Glauber dynamics of the Ising antiferromagnet in a field on the ruby lattice 3.4.6.4

Every site of the ruby lattice 3.4.6.4 (each site has 2 hexagon bonds and 2 triangle bonds) has a spin + or −. A configuration's weight has a factor 2/3 per bond with equal spins and 3 per +. At rate 1 each site is redrawn given the rest. Bound the generator's least nonzero decay rate Δ, for all large periodic systems whose sides are multiples of 6 cells.

All bounds and ranges are rounded outwards (lower limits down, upper ones up). The percentage width comes from the printed bounds.

Dobrushin's bound. A one-site difference between two coupled copies heals at rate 1. It spreads to a neighbour no faster than its influence, the total variation by which it changes that neighbour's law. So Δ ≥ 1 − Σ influence. Throughout, outside neighbours are treated as independent, even if shared or adjacent, which only adds cases. A site's law, as one neighbour (the partner) changes, with one row for each value of its odds:
other neighbours | odds +:− without the partner | P(+) if the partner is +, − | influence
hexagon bond:
hexagon +, triangle ++ | 8:9 | 16/43, 4/7 | 60/301
hexagon +, triangle +− | 2:1 | 4/7, 3/4 | 5/28
hexagon +, triangle −− | 9:2 | 3/4, 27/31 | 15/124
hexagon −, triangle −− | 81:8 | 27/31, 243/259 | 540/8029
triangle bond:
hexagon ++, triangle + | 8:9 | 16/43, 4/7 | 60/301
hexagon ++, triangle − | 2:1 | 4/7, 3/4 | 5/28
hexagon +−, triangle − | 9:2 | 3/4, 27/31 | 15/124
hexagon −−, triangle − | 81:8 | 27/31, 243/259 | 540/8029
Here 1 − (2·60/301 + 2·60/301) gives Δ ≥ 61/301.

Pairs. Minus the generator is a sum H of projectors hₓ = 1 − (conditional average over site x), which commute unless adjacent, so H² ≥ H + Σ{h,h′} over bonds. Also {h,h′} ≥ −c(h + h′), with c the two sites' maximal correlation given the rest. The largest distinct values:
bond | their odds without each other | joint weights | c²
hexagon | 8:9, 8:9 | [[64,108], [108,81]] | 6480²/(172·189·172·189) = 3600/90601
triangle | 8:9, 8:9 | [[64,108], [108,81]] | 6480²/(172·189·172·189) = 3600/90601
So the largest c on each bond equals the largest influence, and this gains nothing on Dobrushin.

The coefficient of h may depend on the other sites, which h leaves alone. An exact check shows {h,h′} + ah + a′h′ ≥ 0 with these a, listed by the site's odds without its partner, for partner +, −:
hexagon bond: 8:9 → 0.18, 0.23; 9:2 → 0.11, 0.21; 81:8 → 0.06, 0.18; 2:1 → 0.16, 0.24
triangle bond: 8:9 → 0.18, 0.23; 9:2 → 0.11, 0.21; 81:8 → 0.06, 0.18; 2:1 → 0.16, 0.24
Over its bonds, a site's a add up, for example, to 2·0.18 + 2·0.18 = 0.72 amid hexagon ++, triangle ++; 2·0.16 + 0.23 + 0.16 = 0.71 amid hexagon ++, triangle +−; 0.23 + 0.16 + 2·0.16 = 0.71 amid hexagon +−, triangle ++; 0.11 + 0.24 + 0.11 + 0.24 = 0.7 amid hexagon +−, triangle +−; 2·0.11 + 2·0.24 = 0.7 amid hexagon ++, triangle −−; 0.21 + 0.06 + 2·0.21 = 0.69 amid hexagon +−, triangle −−; 2·0.24 + 2·0.11 = 0.7 amid hexagon −−, triangle ++. The largest possible sum is 0.72, so Δ ≥ 0.28.

Clusters. A semidefinite program shares the products in H² among the bonds and the connected sets of k sites, so that each set's Σb{h,h′} + Σah is ≥ 0 for every boundary. Then Δ ≥ 1 − Σa, summed over the sets that contain a site.
k | shapes | boundary cases | Δ ≥ (each a constant) | Δ ≥ (each a depends on the neighbours) | unknowns in the latter | seconds
2 | 2 | 20 | 0.202 | 0.315 | 16 | 0.02
3 | 3 | 108 | 0.415 | 0.473 | 76 | 0.2
4 | 7 | 553 | 0.428 | 0.477 | 217 | 4
Without the positive products of non-neighbours, k = 4 gives 0.474.

Upper bound. Δ ≤ ⟨H²⟩/⟨H⟩ for any test function. Take Σεₓuₓ, with u = 1, −1 on +, − and ε having phases in multiples of π/3 whose differences have mean cosine −1 on hexagon bonds and −1/2 on triangle bonds (averaging over the pattern's symmetric images gives every such bond that mean). With dₓ = hₓuₓ, the ratio is 1 + 2Σ_bonds Re(ε*ε′)⟨dd′⟩/Σ_sites |ε|²⟨d²⟩. Each average lies between its extremes over all boundary conditions of a surrounding patch:
patch | ⟨d²⟩ | ⟨dd′⟩ hexagon | ⟨dd′⟩ triangle | Δ ≤
8 sites (0.02 s) | 0.725 to 0.908 | 0.111 to 0.166 | 0.109 to 0.168 | 0.636
10 sites (0.03 s) | 0.746 to 0.887 | 0.114 to 0.16 | 0.113 to 0.16 | 0.616
14 sites (0.04 s) | 0.766 to 0.851 | 0.12 to 0.15 | 0.12 to 0.148 | 0.577
20 sites (0.8 s) | 0.793 to 0.841 | 0.125 to 0.139 | 0.124 to 0.142 | 0.556
Per cell, the last is 1 + (−12·0.125 − 6·0.124)/(6·0.841). So 0.477 ≤ Δ ≤ 0.556, a width of 14% of the upper bound.